Bounding an observable with 2-RDM conditions: 8 electrons in 7 orbitals of cyclopropanol with its O–C2 bond stretched to 2.95 Å

Cyclopropanol (C₃H₆O, SMILES OC1CC1, with its heavy atoms numbered from the left), with its O–C2 bond stretched from 1.39 to 2.95 Å. Bond lengths in Å: C2–C3 1.50; C2–C4 1.49. We keep 8 electrons in 7 delocalized RHF/6-31G* orbitals, named by their main parts, and freeze the other 24. Filled in the mean field: 1 = σ(C2–C4) + σ(C2–C3), 2 = σ(C2–C4) − σ(C2–C3), 3 = p(O), 4 = σ(O–C2). Empty: 5 = σ*(O–C2), 6 = σ*(C2–C3) − σ*(C2–C4), 7 = σ*(C2–C3) + σ*(C2–C4) + σ*(O–C2).

H = Σ h_pq E_pq + ½ Σ (pq|rs)(E_pq E_rs − δ_qr E_ps), where E_pq = a_p†a_q + b_p†b_q, and a and b annihilate up and down electrons. Our bounds are for this finite model, defined by these rounded integrals, with h_pq = h_qp, (pq|rs) = (qp|rs) = (rs|pq) and all others zero. Repulsion integrals under 10 were replaced by their mean field. All energies are in millihartree.
h11 = −3281, h22 = −2800, h33 = −2828, h44 = −2790, h55 = −2768, h66 = −2143, h77 = −2170, h14 = −29, h15 = 80, h17 = −304, h26 = 182, h45 = −70, h57 = −45
(11|11) = 616, (11|22) = 530, (11|33) = 160, (11|44) = 242, (11|55) = 410, (11|66) = 506, (11|77) = 570, (22|22) = 518, (22|33) = 161, (22|44) = 240, (22|55) = 395, (22|66) = 490, (22|77) = 502, (33|33) = 763, (33|44) = 529, (33|55) = 333, (33|66) = 156, (33|77) = 155, (44|44) = 497, (44|55) = 386, (44|66) = 234, (44|77) = 236, (55|55) = 480, (55|66) = 385, (55|77) = 405, (66|66) = 499, (66|77) = 499, (77|77) = 571
(12|12) = 124, (14|14) = 12, (15|15) = 40, (16|16) = 54, (17|17) = 108, (25|25) = 18, (26|26) = 114, (27|27) = 43, (34|34) = 26, (35|35) = 11, (45|45) = 168, (56|56) = 23, (57|57) = 31, (67|67) = 85
(11|14) = −12, (11|17) = 80, (11|45) = −126, (11|57) = −13, (22|17) = 61, (22|26) = −39, (22|45) = −119, (33|14) = 12, (33|15) = −14, (33|17) = 11, (33|26) = −17, (33|45) = 211, (33|57) = 11, (44|14) = 17, (44|15) = −26, (44|17) = 32, (44|26) = −37, (44|45) = 122, (44|57) = 13, (55|14) = 22, (55|15) = −50, (55|17) = 84, (55|26) = −80, (55|45) = −53, (55|57) = 12, (66|17) = 31, (66|26) = −18, (66|45) = −116, (77|14) = −15, (77|17) = 83, (77|26) = −15, (77|45) = −125
(12|16) = 35, (12|27) = −17, (12|46) = −20, (12|56) = 35, (12|67) = −88, (14|15) = −21, (14|26) = −18, (15|17) = −24, (15|26) = 33, (15|45) = 18, (15|57) = 14, (16|24) = −10, (16|25) = 18, (16|27) = −43, (16|67) = −45, (17|26) = −81, (17|45) = −35, (17|47) = −14, (17|57) = 17, (24|25) = −10, (25|27) = −10, (25|67) = −14, (26|45) = 32, (26|47) = 16, (26|57) = −25, (27|56) = −10, (27|67) = 29, (34|35) = 17, (45|47) = 11, (46|56) = −12, (46|67) = 14, (47|57) = −15, (56|67) = −25

We want two-sided bounds on A = E74, the one-electron density matrix element between σ(O–C2) and orbital 7, in the lowest singlet. Which conditions matter for it? The variational 2-RDM (two-electron reduced density matrix) lower bound, or bootstrap, is a semidefinite program. Its unknowns are the one- and two-body moments (expectation values), and it minimizes ⟨H⟩ under conditions that the true state meets. The moments that it finds, the minimizer, need not be those of any state. They can be taken real, and averaged over spin rotations and the changes of orbitals' signs that leave H unchanged. We start with the sum rules ⟨N⟩ = 8, ⟨E_pq N⟩ = 8⟨E_pq⟩ and ⟨S²⟩ = 0, and with ⟨O†O⟩ ≥ 0 for every O that removes two electrons (the P condition), adds two (Q) or moves one (G). To bound A, we minimize ⟨A⟩ or ⟨−A⟩ instead, with the ceiling ⟨H⟩ ≤ −13991.78, which is just above the energy of multireference CISD (up to two electrons moved from 2222000, 2220200 or 2221100). We build several such CI states with the help of the exact eigenvector, and pick one with a small error. At each step we try further conditions, going on to larger ones, up to a limit, if none gains much. We shortlist them by their results, and from that list keep the cheapest that narrows the range at least three quarters as much as the best. Tables also give the gain in the energy bound.

For orbital 1, say, α1 = a1†a1, β1 = b1†b1, α1′ = 1 − α1, n1 = E11, m1 = 2 − n1, S1 is its spin, and z1, s1 and d1 project on zero, single and double occupation. A configuration lists the number of electrons in each orbital. We compare with a trial state, here the lowest singlet eigenvector, at −13992.431. Its main configurations, with their weights rounded down, are 2222000 76.1%, 2220200 14.7%, 2221100 6.4%, 2022020 0.53%, 1122011 0.45%, 2121110 0.17%. Numbers are computed in floating point unless they are called proved. Proved bounds are rounded outwards. Unproved energies and gains can be off by 1 in their last digit, as we round them so that they add up. Working uses the printed numbers, an expectation value given without working uses the unrounded moments, and a 0 may be a small number rounded.

The trial state has ⟨A⟩ = −0.0061. Adding λA to H, made Hermitian, would change its energy by λ⟨A⟩ − ½χλ² to second order, with χ = 1.05 per hartree. So actual states with a small extra energy g can shift ⟨A⟩ by about √(2χg). P, Q and G bound the energy by −13997.246, which is g = 5.466 below the ceiling, and that suggests a range of ±0.1071. Diagonalizing H + λA for all λ shows that actual singlet states within that g shift it by −0.1072 and +0.1069 at most.

Step 1. The range is −0.1163 to 0.0989, a width of 0.2152. We always look at the end that is further from the trial state's value. Here that is the lower end, the minimizer of ⟨A⟩. We show a few of the moments, rounded, in units of 10⁻⁴. We mostly pick ones that differ a lot from the trial state's, or that A or a test below depends on.
moment | meaning | trial state | minimizer
n7 | electrons in orbital 7 | 153 | 287
m4n7 | holes in σ(O–C2) times electrons in orbital 7 | 82 | 255
S4·S7 | spin correlation of σ(O–C2) and orbital 7 | −3 | −63
E74 | an electron from σ(O–C2) to orbital 7 | −61 | −1163
E71² | a pair from orbital 1 to orbital 7 | −941 | −1200
E51E62 | electrons from orbital 1 to σ*(O–C2) and from orbital 2 to orbital 6 | −433 | −628
E74E45 | electrons from σ(O–C2) to orbital 7 and from σ*(O–C2) to σ(O–C2) | 158 | 636
Against the trial state, the minimizer changes the terms of H that move no electrons by +7.57. Among the others, it saves most on moving a pair from orbital 1 to orbital 7 (−2.80), then two electrons from orbitals 1 and 2 to σ*(O–C2) and orbital 6 (−1.76), then a pair from orbital 1 to σ*(O–C2) (−1.30).

In the first two steps we search separately for broken equations ⟨[H, E_pq]⟩ = 0, and may reserve a numbered test for one of them, even if other kinds of test promise more. To find the other numbered tests, we scan thousands of simple inequalities at the minimizer, and pick a few that it breaks, favouring short ones with a large estimated gain.

(1) An eigenstate's energy doesn't change to first order when σ(O–C2) is rotated into orbital 7, so ⟨[H, E74]⟩ = 0. We write out the commutator's largest terms, with the moments as plain numbers, and add the others last.
⟨[H, E74]⟩ = ⟨678 E74 − 262 E74E45 − 262 E54E74 + 152 E75m4 − 137 E54E57 − 35 E54m4 + 64 E62 + …⟩ = 678(−0.1163) − 262(0.0636) − 262(−0.0395) + 152(0.0511) − 137(0.0538) − 35(0.1339) + 64(0.0664) + 3.25 ≈ −81.96, which is impossible.

Erdahl's T1 condition is ⟨O†O + OO†⟩ ≥ 0 for any sum O of products of three annihilators. The three-body terms cancel. T2 is like T1, but for products of a creator followed by two annihilators. T2′ extends T2 by letting each of its two squares add its own single annihilators, on any of the same orbitals, to O. Braces limit O to some orbitals. Three sets in braces give the orbitals for each of O's three factors. We can ask that a few orbitals have a positive reduced density matrix, with only the electron numbers and spins that the other orbitals can complete. Its higher moments are new unknowns, shared with any other condition on those orbitals. The Brillouin conditions are ⟨[H, E_pq]⟩ = 0, which holds in any eigenstate.
A condition's cost is its number of Lagrange multipliers: one for an equation or inequality, and r(r + 1)/2 for each spin block with r rows, which makes 3724 for P, Q and G.
To search for good orbitals for a type of condition, we estimate the gains of many choices for the end that we look at, solve with up to three of the most promising, and list the best for that end. Other candidates may just take the orbitals of a numbered test. In all we solve with 14 conditions, and list 6.
condition | cost | energy gain | least ⟨A⟩ | greatest ⟨A⟩ | width
(1) alone | 1 | 0.000 | −0.0514 | 0.0365 | 0.0879
Brillouin conditions | 21 | 0.000 | −0.0329 | 0.0192 | 0.0521
T1 on {1,5,7} | 37 | 0.070 | −0.1155 | 0.0986 | 0.2141
T2′ on {1,2} | 81 | 0.000 | −0.1163 | 0.0989 | 0.2152
T2 on {1,4,5}†{4}{5,7} | 99 | 0.093 | −0.1151 | 0.0985 | 0.2136
density matrix of {1,4,7} | 105 | 0.280 | −0.1125 | 0.0972 | 0.2097
The Brillouin conditions close 0% of the energy gap, but 76% of the range. We keep (1) alone.

Step 2. We look at the lower end, the minimizer of ⟨A⟩.
moment | meaning | trial state | minimizer
m2n6 | holes in orbital 2 times electrons in orbital 6 | 391 | 509
S4·S5 | spin correlation of σ(O–C2) and σ*(O–C2) | −514 | −399
E74 | an electron from σ(O–C2) to orbital 7 | −61 | −514
E75 | an electron from σ*(O–C2) to orbital 7 | 63 | 456
E71² | a pair from orbital 1 to orbital 7 | −941 | −1203
With K = n5 + n6 + n7 electrons excited, ⟨K(K − 1)⟩/⟨K⟩ would be 1 for double excitations alone. It is 0.92 in the trial state and 1.07 in the minimizer, whose excitations come in larger bunches.

(2) An eigenstate's energy doesn't change to first order when orbital 7 is rotated into σ*(O–C2), so ⟨[H, E57]⟩ = 0.
⟨[H, E57]⟩ = ⟨−562 E75 + 168 E54E74 − 150 E75m4 + 168 E74E45 − 11 E54² + 81 E51E62 + 7.5 m4n5 + …⟩ = −562(0.0456) + 168(−0.1032) − 150(0.0907) + 168(0.0659) − 11(−0.6682) + 81(−0.0601) + 7.5(0.639) + 3.07 ≈ −35.15, which is impossible.

(3) An odd number of electrons in orbitals 1, 2 and 6 leaves a net spin. With Y = m1 + m2 − n6 − 1 and T = S1 + S2 + S6, Y + 2Tz is odd, so its square is at least 1, and averaging over rotations gives 3Y² + 4T² ≥ 3.
⟨Y²⟩ = ⟨1 − m1 − m2 + 3 n6 + 2 z1 + 2 z2 + 2 d6 + 2 m1m2 − 2 m1n6 − 2 m2n6⟩ = 10000 − 221 − 348 + 3(322) + 2(71) + 2(106) + 2(102) + 2(159) − 2(190) − 2(509) = 9875
⟨T²⟩ = ⟨¾ s1 + ¾ s2 + ¾ s6 + 2 S1·S2 + 2 S1·S6 + 2 S2·S6⟩ = ¾(80) + ¾(137) + ¾(118) + 2(−58) + 2(17) + 2(−56) ≈ 57
⟨3Y² + 4T² − 3⟩ = 3(9875) + 4(57) − 30000 = −147, which is impossible. The trial state gives 8.6.

We solve with 12 conditions, and list 6.
condition | cost | energy gain | least ⟨A⟩ | greatest ⟨A⟩ | width
(2) alone | 1 | 0.000 | −0.0357 | 0.0222 | 0.0579
Brillouin conditions | 21 | 0.000 | −0.0329 | 0.0192 | 0.0521
(3) for every choice of orbitals | 35 | 0.004 | −0.0512 | 0.0363 | 0.0875
T2′ on {1,2} | 81 | 0.000 | −0.0514 | 0.0365 | 0.0879
T1 on {7}{1,2,4}{5,6,7} | 141 | 0.232 | −0.0494 | 0.0358 | 0.0852
T2 on {1,4,5,7}†{4}{1,5,7} | 378 | 0.466 | −0.0487 | 0.0346 | 0.0833
We keep (2) alone.

Step 3. We look at the lower end, the minimizer of ⟨A⟩.
moment | meaning | trial state | minimizer
m4 | holes in σ(O–C2) | 3741 | 3454
m4n7 | holes in σ(O–C2) times electrons in orbital 7 | 82 | 250
S4·S5 | spin correlation of σ(O–C2) and σ*(O–C2) | −514 | −393
E74 | an electron from σ(O–C2) to orbital 7 | −61 | −357
E71E62 | electrons from orbital 1 to orbital 7 and from orbital 2 to orbital 6 | 1108 | 1328
⟨K(K − 1)⟩/⟨K⟩ is 1.12, against 0.92 in the trial state.

(4) An odd number of electrons in σ(O–C2), σ*(O–C2) and orbital 7 leaves a net spin. With Y = m4 − n5 − n7 + 1 and T = S4 + S5 + S7, Y + 2Tz is odd, so 3Y² + 4T² ≥ 3.
⟨Y²⟩ = ⟨1 + 3 m4 − n5 − n7 + 2 z4 + 2 d5 + 2 d7 − 2 m4n5 − 2 m4n7 + 2 n5n7⟩ = 10000 + 3(3454) − 3496 − 251 + 2(1444) + 2(1461) + 2(81) − 2(6338) − 2(250) + 2(198) = 9807
⟨T²⟩ = ⟨¾ s4 + ¾ s5 + ¾ s7 + 2 S4·S5 + 2 S4·S7 + 2 S5·S7⟩ = ¾(566) + ¾(574) + ¾(90) + 2(−393) + 2(−18) + 2(−14) = 72.5
⟨3Y² + 4T² − 3⟩ = 3(9807) + 4(72.5) − 30000 = −289, which is impossible. The trial state gives 8.7.

(5) This tests the amplitude for moving a pair from orbital 1 to σ*(O–C2) with the T2 operators u = b1†a4a5, v = b4†a1a7 and w = b5†a1a4, writing (u,v) for ⟨u†v + vu†⟩.
(u,u) = ⟨β1′α4α5 + β1α4′α5′⟩ = ⟨½ m4 − ¼ m1m4 + ¼ m1n5 − ¼ m4n5 + ⅓ S1·S4 + ⅓ S1·S5 + ⅓ S4·S5⟩ = ½(3454) − ¼(248) + ¼(225) − ¼(6338) + ⅓(−23) + ⅓(12) + ⅓(−393) ≈ 2.1
(v,v) = ⟨α1β4′α7 + α1′β4α7′⟩ = ⟨½ m1 − ¼ m1m4 − ¼ m1n7 + ¼ m4n7 + ⅓ S1·S4 + ⅓ S1·S7 + ⅓ S4·S7⟩ = ½(249) − ¼(248) − ¼(376) + ¼(250) + ⅓(−23) + ⅓(−18) + ⅓(−18) ≈ 11.3
(w,w) = ⟨α1α4β5′ + α1′α4′β5⟩ = ⟨1 − ½ m1 − ½ m4 − ½ n5 + ¼ m1m4 + ¼ m1n5 + ¼ m4n5 + ⅓ S1·S4 + ⅓ S1·S5 + ⅓ S4·S5⟩ = 10000 − ½(249) − ½(3454) − ½(3496) + ¼(248) + ¼(225) + ¼(6338) + ⅓(−23) + ⅓(12) + ⅓(−393) ≈ 7969
(u,v) = 0
(u,w) = ⟨a5†b5†b1a1⟩ = ⟨½ E51²⟩ = ½(−654) = −327
(v,w) = ⟨−a7†b5†b4a4⟩ = ⟨−½ E54E74⟩ = −½(−442) = 221
For O = 20u − 9v + w, (O,O) = 400(2.1) + 81(11.3) + 7969 − 360(0) + 40(−327) − 18(221) ≈ −7334, which is impossible. The trial state gives 7036.

Doublet or quartet limits O to that spin.
We solve with 26 conditions, and list 10. From a long list like this one we also drop some at random, but never the best of all for that end.
condition | cost | energy gain | least ⟨A⟩ | greatest ⟨A⟩ | width
(4) alone | 1 | 0.002 | −0.0354 | 0.0219 | 0.0573
(5) with any coefficients | 6 | 0.001 | −0.0354 | 0.0222 | 0.0576
Brillouin conditions | 21 | 0.000 | −0.0329 | 0.0192 | 0.0521
(4) for every choice of orbitals | 35 | 0.004 | −0.0354 | 0.0218 | 0.0572
T2 on {1,4,5}†{4}{1,5,7} | 216 | 0.266 | −0.0348 | 0.0214 | 0.0562
T2′ on {4,5,7} | 606 | 0.075 | −0.0346 | 0.0211 | 0.0557
T1 on {1,2,5,6,7} | 875 | 1.540 | −0.0298 | 0.0167 | 0.0465
density matrix of {1,4,5,7} | 902 | 1.500 | −0.0282 | 0.0156 | 0.0438
quartet T2 on {1,2,6,7}†{1,4,5,6,7}{2,4,5,6,7} | 1830 | 1.748 | −0.0287 | 0.0149 | 0.0436
T2 on {1,4,5,7}†{1,4,5}{4,5,7} | 1896 | 0.893 | −0.0307 | 0.0185 | 0.0492
The Brillouin conditions close 0% of the energy gap, and 10% of the range. We keep T1 on {1,2,5,6,7}.

Step 4. We look at the lower end, the minimizer of ⟨A⟩.
moment | meaning | trial state | minimizer
m4 | holes in σ(O–C2) | 3741 | 3515
S4·S5 | spin correlation of σ(O–C2) and σ*(O–C2) | −514 | −421
E74 | an electron from σ(O–C2) to orbital 7 | −61 | −298
E62E54 | electrons from orbital 2 to orbital 6 and from σ(O–C2) to σ*(O–C2) | −583 | −1024
E71E62 | electrons from orbital 1 to orbital 7 and from orbital 2 to orbital 6 | 1108 | 1340
⟨K(K − 1)⟩/⟨K⟩ is 1.12, against 0.92 in the trial state.

The stability condition is ⟨[O†, [H, O]]⟩ ≥ 0 for every combination O of the E_pq, which keeps N and S and so can't lower the energy.
We solve with 10 conditions, and list 6.
condition | cost | energy gain | least ⟨A⟩ | greatest ⟨A⟩ | width
Brillouin conditions | 21 | 0.024 | −0.0273 | 0.0130 | 0.0403
density matrices of {1,4,5}, {1,4,7}, {4,5,6} and {4,5,7} | 420 | 0.362 | −0.0277 | 0.0146 | 0.0423
density matrix of {1,4,5,7} | 902 | 0.941 | −0.0235 | 0.0126 | 0.0361
T2 on {1,4,5}†{1,4,5}{1,4,5,7} | 1206 | 0.447 | −0.0272 | 0.0150 | 0.0422
stability condition | 1225 | 0.000 | −0.0298 | 0.0167 | 0.0465
T1 on {1,4,5}{1,2,4,5}{1,4,5,6,7} | 1264 | 0.848 | −0.0255 | 0.0134 | 0.0389
We keep the density matrix of {1,4,5,7}.

Step 5. We look at the upper end, the minimizer of ⟨−A⟩.
moment | meaning | trial state | minimizer
m3 | holes in p(O) | 1 | 45
S3·S5 | spin correlation of p(O) and σ*(O–C2) | 0 | −22
E54 | an electron from σ(O–C2) to σ*(O–C2) | −1791 | −1794
E74 | an electron from σ(O–C2) to orbital 7 | −61 | 126
E75m4 | an electron from σ*(O–C2) to orbital 7, times holes in σ(O–C2) | 194 | 46

(6) This tests the amplitude for moving two electrons from orbitals 2 and 6 to orbitals 1 and 7 with the T1 operators u = a1a4a7, v = a2a4a6 and w = a1a4a5.
(u,u) = ⟨α1α4α7 + α1′α4′α7′⟩ = ⟨½ n7 + ¼ m1m4 − ¼ m1n7 − ¼ m4n7 + ⅓ S1·S4 + ⅓ S1·S7 + ⅓ S4·S7⟩ = 6
(v,v) = ⟨α2α4α6 + α2′α4′α6′⟩ = ⟨½ n6 + ¼ m2m4 − ¼ m2n6 − ¼ m4n6 + ⅓ S2·S4 + ⅓ S2·S6 + ⅓ S4·S6⟩ = 22
(w,w) = ⟨α1α4α5 + α1′α4′α5′⟩ = ⟨½ n5 + ¼ m1m4 − ¼ m1n5 − ¼ m4n5 + ⅓ S1·S4 + ⅓ S1·S5 + ⅓ S4·S5⟩ = 16
(u,v) = ⟨a1†a7†a6a2⟩ = ⟨⅙ E12E76 − ⅙ E72E16⟩ = 13
(u,w) = ⟨a7†a5 − a7†a5α1′ − a7†a5α4′⟩ = ⟨½ E75 − ⅙ E75m1 − ⅙ E75m4 − ⅙ E71E15 − ⅙ E74E45⟩ = 2
(v,w) = ⟨a2†a6†a5a1⟩ = ⟨⅙ E21E65 − ⅙ E61E25⟩ = −5
For O = 3u − 2v − w, (O,O) = 9(6) + 4(22) + 16 − 12(13) − 6(2) + 4(−5) = −30, which is impossible. The trial state gives 42.

We solve with 26 conditions, and list 10.
condition | cost | energy gain | least ⟨A⟩ | greatest ⟨A⟩ | width
Brillouin conditions | 21 | 0.018 | −0.0210 | 0.0088 | 0.0298
T1 on {4}{1,2}{5,6,7} | 99 | 0.015 | −0.0235 | 0.0125 | 0.0360
T2′ on {1,2,4} | 606 | 0.000 | −0.0235 | 0.0126 | 0.0361
density matrices of {1,2,4,6} and {1,2,4,7} | 1804 | 1.067 | −0.0194 | 0.0084 | 0.0278
quartet T2 on {1,2,4,5,6,7}†{1,4,6,7}{2,4,6,7} | 1830 | 0.664 | −0.0213 | 0.0096 | 0.0309
T1 on {1,2,4,5,6,7} | 2695 | 1.221 | −0.0196 | 0.0069 | 0.0265
T2′ on {1,2,6}†{2,6,7}{1,4,5,6,7} | 4761 | 0.544 | −0.0225 | 0.0100 | 0.0325
all of T1 | 6958 | 1.224 | −0.0196 | 0.0069 | 0.0265
T2′ on {1,2,4,5,6}†{1,2,4}{1,5,6,7} | 9668 | 0.762 | −0.0205 | 0.0096 | 0.0301
T2 on {1,2,4,5,6,7}†{1,6,7}{1,2,4,5} | 11802 | 1.061 | −0.0202 | 0.0072 | 0.0274
We keep the density matrices of {1,2,4,6} and {1,2,4,7}.

Step 6. We look at the upper end, the minimizer of ⟨−A⟩.
moment | meaning | trial state | minimizer
m3 | holes in p(O) | 1 | 38
S3·S5 | spin correlation of p(O) and σ*(O–C2) | 0 | −19
E54 | an electron from σ(O–C2) to σ*(O–C2) | −1791 | −1800
E74 | an electron from σ(O–C2) to orbital 7 | −61 | 84
E62E74 | electrons from orbital 2 to orbital 6 and from σ(O–C2) to orbital 7 | −360 | −639

We solve with 16 conditions, and list 10.
condition | cost | energy gain | least ⟨A⟩ | greatest ⟨A⟩ | width
Brillouin conditions | 21 | 0.002 | −0.0172 | 0.0055 | 0.0227
quartet T2 on {1,3,4,5} | 300 | 0.059 | −0.0194 | 0.0081 | 0.0275
density matrices of {1,2,3}, {1,2,5}, {1,3,4} and {3,4,5} | 420 | 0.041 | −0.0194 | 0.0083 | 0.0277
T2′ on {3,4,5} | 606 | 0.006 | −0.0194 | 0.0084 | 0.0278
density matrix of {3,4,5,7} | 902 | 0.169 | −0.0187 | 0.0075 | 0.0262
T1 on {1,2,6}{1,2,5,7}{4,5,6,7} | 1786 | 0.426 | −0.0183 | 0.0060 | 0.0243
T2 on {1,2,4,5,6,7}†{6,7}{1,2,5,6,7} | 5559 | 0.121 | −0.0191 | 0.0078 | 0.0269
all of T1 | 6958 | 0.530 | −0.0177 | 0.0055 | 0.0232
quartet T2 on {1,2,3,4,5,7}†{1,3,4,5,6,7}{2,3,4,5,6,7} | 8001 | 0.311 | −0.0181 | 0.0066 | 0.0247
quartet T2 | 10878 | 0.407 | −0.0178 | 0.0061 | 0.0239
We keep the Brillouin conditions.

For comparison, we add whole conditions to P, Q and G in place of ours.
condition | cost | energy gap | width | width with the Brillouin conditions too
all of T1 | 6958 | 1.306 | 0.1284 | 0.0245
all of T2′ | 74781 | 0.126 | 0.0806 | 0.0130

For the conditions that we kept, the Lagrange multipliers write A and −A as constants plus terms with nonnegative expectation values (sum-of-squares certificates, too long to print). Rounding them and the trial state, checking in exact arithmetic and rounding the result outwards proves −0.0172 ≤ ⟨A⟩ ≤ 0.0056.